Heat-bath dynamics of sequences of 4 letters with forbidden neighbours

Each site of an infinite chain holds one of a, b, c, d. There may be no string ad, bc, cb, cc, da or dd. All allowed configurations have equal weight. At rate 1 each site is redrawn given all the others. Bound the generator's gap Δ in equilibrium.

All bounds are rounded outwards (lower ones down, upper ones up). The percentage width comes from the printed bounds, as does the percentage after “at least”, which is rounded down.

Minus the generator is H = Σhᵢ, with projectors hᵢ = 1 − (conditional average over site i). In each context, with a dot for that site, the odds of a:b:c:d are
1:1:1:0 in a·a
1:1:0:0 in a·b b·a
0:1:1:0 in a·d d·a d·d
1:1:0:1 in b·b
1:0:0:1 in b·c c·b c·c
Elsewhere its value is forced.
The moves connect all fillings of 3 or more sites, so only constants are invariant.

H² is H plus anticommutators, and only nearby ones can be negative. They obey {hᵢ,hⱼ} ≥ −c(hᵢ + hⱼ), with c the largest canonical correlation below 1 between the two sites, given the rest. The leading cases, one for each nonzero value:
context | joint weights | c²
a··a | [[1,1,1,0], [1,1,0,0], [1,0,0,0], [0,0,0,0]] | (9x − 1)(4x − 1) = 0, x = 1/4
a··c | [[1,0,0,0], [1,0,0,1], [1,0,0,1], [0,0,0,0]] | 1/6
So c ≤ 1/2: H² ≥ (1 − 2c)H just fails.

The transfer matrix on a, b, c, d is [[1,1,1,0], [1,1,0,1], [1,0,0,1], [0,1,1,0]]. From (x² + x − 1)(x² − 3x + 1) = 0 its top eigenvalue is (3 + √5)/2, with eigenvector (1, 1, 0.6180, 0.6180). Unrounded, these give P(aa) = 0.1382, P(ab) = 0.1382, P(ac) = 0.0854, P(ba) = 0.1382, P(bb) = 0.1382, P(bd) = 0.0854, P(ca) = 0.0854, P(cd) = 0.0528, P(db) = 0.0854, P(dc) = 0.0528.

Upper bounds. A test function Σₓe^(ikx)uₓ gives Δ ≤ f/S, its Dirichlet form over its variance, per site. Below, [w] is 1 where the string w occurs and 0 elsewhere. For u = [c] − [d] at k = π, f sums probability × rate × |change|² over one direction of each move that contributes: a(c→a)a 0.0528 × 1/3 × 1; a(c→b)a 0.0528 × 1/3 × 1; a(c→b)d 0.0326 × 1/2 × 1; b(d→a)b 0.0528 × 1/3 × 1; b(d→a)c 0.0326 × 1/2 × 1; b(d→b)b 0.0528 × 1/3 × 1; c(d→a) 0.0528 × 1/2 × 1; d(c→b) 0.0528 × 1/2 × 1. S is the Fourier sum of the covariances at all distances, and both come from unrounded values. The best few distinct bounds from each length of string, with k the best multiple of π/2 or π/3 for each u:
u | mean | covariance at distance 0, 1, … | k | S | f | Δ ≤
[c] | 0.138 | 0.119, −0.0191, 0.0212 | π | 0.261 | 0.0779 | 0.299
[a] − [b] | 0 | 0.724, 0, 0.106 | π | 1.171 | 0.5077 | 0.434
[a] − [c] | 0.224 | 0.450, −0.0826, 0.0834 | π | 1.027 | 0.2790 | 0.272
[c] − [d] | 0 | 0.276, −0.106, 0.0807 | π | 0.894 | 0.156 | 0.175
[ac] | 0.0854 | 0.0781, −0.00729, 0.00517 | π | 0.1172 | 0.07790 | 0.665
[cd] | 0.0528 | 0.0500, −0.00279, 0.00492 | π | 0.07997 | 0.05279 | 0.661
Optimizing u on 2, 3, 4, 5 sites (6, 16, 42, 110 parameters, 0.06 s) gives Δ ≤ 0.102, 0.0985, 0.0979, 0.0977 at k = π.

Lower bounds. Let εₘ be the least nonzero level of m consecutive terms with the worst fixed boundary. Terms more than 1 apart commute, so their products are ≥ 0, and ‖h‖ ≤ 1. Squaring the block and adding its translates, as Knabe did, then gives Δ ≥ (mεₘ − 1)/(m − 1), which no length below makes positive. Gosset and Mozgunov's weights j(m + 1 − j) on the terms give (28/27)(ε₆ − 3/28) at m = 6. A semidefinite program also finds a γ for which H² − γH splits into positive m-term pieces and positive distant products, so Δ ≥ γ.
m | largest matrix | εₘ ≥ | that boundary | Gosset–Mozgunov | unknowns in the program | γ | seconds
2 | 7 | 1/2 | a…a | none | 14 | none | 0.02
3 | 18 | 0.2928 | a…b | none | 136 | none | 0.04
4 | 46 | 0.2263 | a…a | 0.0313 | 1038 | 0.0739 | 0.8
5 | 119 | 0.1882 | a…b | 0.0495 | 7392 | 0.0908 | 77
6 | 309 | 0.1655 | a…a | 0.0605 | – | not run | 0.5

So 0.0908 ≤ Δ ≤ 0.0977, a width of 7.1% of the upper bound. The level ε₆ exceeds Δ by at least 69%.